Sobolev-type inequalities for a quartic potential in three dimensions

(a) A particle in three dimensions has H = −∇² + V with V = r⁴/4 + 2r³ + 9r (ħ²/2m = 1). E₀ is its lowest energy with angular momentum ℓ = 2. Bound E₀ from below by integrals over the classically allowed region.
(b) As in (a), with V = 9r⁴ + 2r³ + 9r.

Bounds are rounded outwards (lower ones down, upper ones up), and integrals are rounded up. Gaps and percentages come from the rounded numbers as printed.

(a) Writing ψ = r²Yf(r), with Y a spherical harmonic, makes f a radial function in 7 dimensions, with ∇²f = f″ + 6f′/r and weight r⁶.

On the line, a well −v binds with energy at most κ², where κ^(2p − 1) = Cₚ∫vᵖ, C₁ = 1/2, C₂ = 3/16 and C₃ = 5/36 (Keller's sharp form of Sobolev's inequality). In the variable ln r, H ≥ μ says that the well r²(μ − V) binds with κ ≤ 5/2. V increases, so for μ = V(R) it is enough that Cₚ∫r^(2p − 1)(μ − V)ᵖ dr over (0, R) is at most (5/2)^(2p − 1).

With r = Rs, μ − V = a(1 − s⁴) + b(1 − s³) + k(1 − s), where a = R⁴/4, b = 2R³ and k = 9R. Let Iₚ = ∫r^(2p − 1)(μ − V)ᵖ over (0, R).

I₁ = R²(a/3 + 3b/10 + k/6) = R⁶/12 + 3R⁵/5 + 3R³/2. At R = 1.2, with each term rounded up, that is at most 0.249 + 1.493 + 2.592 = 4.334, within the allowed 5, so E₀ ≥ (1/4)·1.2⁴ + 2·1.2³ + 9·1.2 = 9234/625 = 14.7744.

I₂ = R⁴(a²/12 + 45ab/308 + 13ak/180 + 9b²/140 + 9bk/140 + k²/60) = R¹²/192 + 45R¹¹/616 + 9R¹⁰/35 + 13R⁹/80 + 81R⁸/70 + 27R⁶/20. At R = 1.52, with each term rounded up, that is at most 0.8 + 7.31 + 16.93 + 7.04 + 32.98 + 16.65 = 81.71, within the allowed 250/3, so E₀ ≥ (1/4)·1.52⁴ + 2·1.52³ + 9·1.52 > 22.0381.

I₃ = R⁶(8a³/315 + 1532a²b/23205 + 12a²k/385 + 179ab²/3120 + 164abk/3003 + 41ak²/3080 + b³/60 + 131b²k/5460 + 109bk²/9240 + k³/504) = R¹⁸/2520 + 383R¹⁷/46410 + 179R¹⁶/3120 + 697R¹⁵/4620 + 246R¹⁴/1001 + 393R¹³/455 + 3321R¹²/12320 + 2943R¹¹/1540 + 81R⁹/56. At R = 1.51, with each term rounded up, that is at most 0.7 + 9.2 + 42 + 73 + 78.8 + 183.3 + 37.9 + 177.9 + 59.1 = 661.9, within the allowed 5625/8, so E₀ ≥ (1/4)·1.51⁴ + 2·1.51³ + 9·1.51 > 21.7756.

Upper bound. The mean energy of any trial state is at least E₀. The state f = e^(−a²r²/2) has ⟨rⁿ⁺²⟩/⟨rⁿ⟩ = (n + 7)/(2a²) and ⟨r⟩ = 16/(5√π·a), and kinetic energy 7a²/2. So ⟨H⟩ = 7a²/2 + 63/(16a⁴) + 128/(5√π·a³) + 144/(5√π·a), which has a minimum near a = 1.70, and a = 17/10 gives E₀ ≤ 2023/200 + 39375/83521 + 25600/(4913√π) + 288/(17√π) < 23.0843.

So 22.0381 ≤ E₀ ≤ 23.0843, a gap of 4.5% of the height above the bottom of the well. Numerically (uncertified) E₀ ≈ 23.08310. On the same scale the lower bounds 14.7744, 22.0381 and 21.7756 miss it by 36%, 4.5% and 5.7%, and the upper by 0.0052%.

(b) With r = Rs, μ − V = a(1 − s⁴) + b(1 − s³) + k(1 − s), where a = 9R⁴, b = 2R³ and k = 9R.

I₁ = R²(a/3 + 3b/10 + k/6) = 3R⁶ + 3R⁵/5 + 3R³/2. At R = 0.99, with each term rounded up, that is at most 2.825 + 0.571 + 1.456 = 4.852, within the allowed 5, so E₀ ≥ 9·0.99⁴ + 2·0.99³ + 9·0.99 > 19.49.

I₂ = R⁴(a²/12 + 45ab/308 + 13ak/180 + 9b²/140 + 9bk/140 + k²/60) = 27R¹²/4 + 405R¹¹/154 + 9R¹⁰/35 + 117R⁹/20 + 81R⁸/70 + 27R⁶/20. At R = 1.155, with each term rounded up, that is at most 38.05 + 12.84 + 1.09 + 21.4 + 3.67 + 3.21 = 80.26, within the allowed 250/3, so E₀ ≥ 9·1.155⁴ + 2·1.155³ + 9·1.155 > 29.49.

I₃ = R⁶(8a³/315 + 1532a²b/23205 + 12a²k/385 + 179ab²/3120 + 164abk/3003 + 41ak²/3080 + b³/60 + 131b²k/5460 + 109bk²/9240 + k³/504) = 648R¹⁸/35 + 82728R¹⁷/7735 + 537R¹⁶/260 + 26398R¹⁵/1155 + 8856R¹⁴/1001 + 393R¹³/455 + 29889R¹²/3080 + 2943R¹¹/1540 + 81R⁹/56. At R = 1.15, with each term rounded up, that is at most 229.2 + 115.1 + 19.4 + 186 + 62.6 + 5.4 + 52 + 8.9 + 5.1 = 683.7, within the allowed 5625/8, so E₀ ≥ 9·1.15⁴ + 2·1.15³ + 9·1.15 > 29.13.

Upper bound. The state f = e^(−a²r²/2) has ⟨rⁿ⁺²⟩/⟨rⁿ⟩ = (n + 7)/(2a²) and ⟨r⟩ = 16/(5√π·a), and kinetic energy 7a²/2. So ⟨H⟩ = 7a²/2 + 567/(4a⁴) + 128/(5√π·a³) + 144/(5√π·a), which has a minimum near a = 2.22, and a = 9/4 gives E₀ ≤ 567/32 + 448/81 + 8192/(3645√π) + 64/(5√π) < 31.74.

So 29.49 ≤ E₀ ≤ 31.74, a gap of 7.1% of the height above the bottom of the well. Numerically (uncertified) E₀ ≈ 31.648. On the same scale the lower bounds 19.49, 29.49 and 29.13 miss it by 38%, 6.8% and 8.0%, and the upper by 0.29%.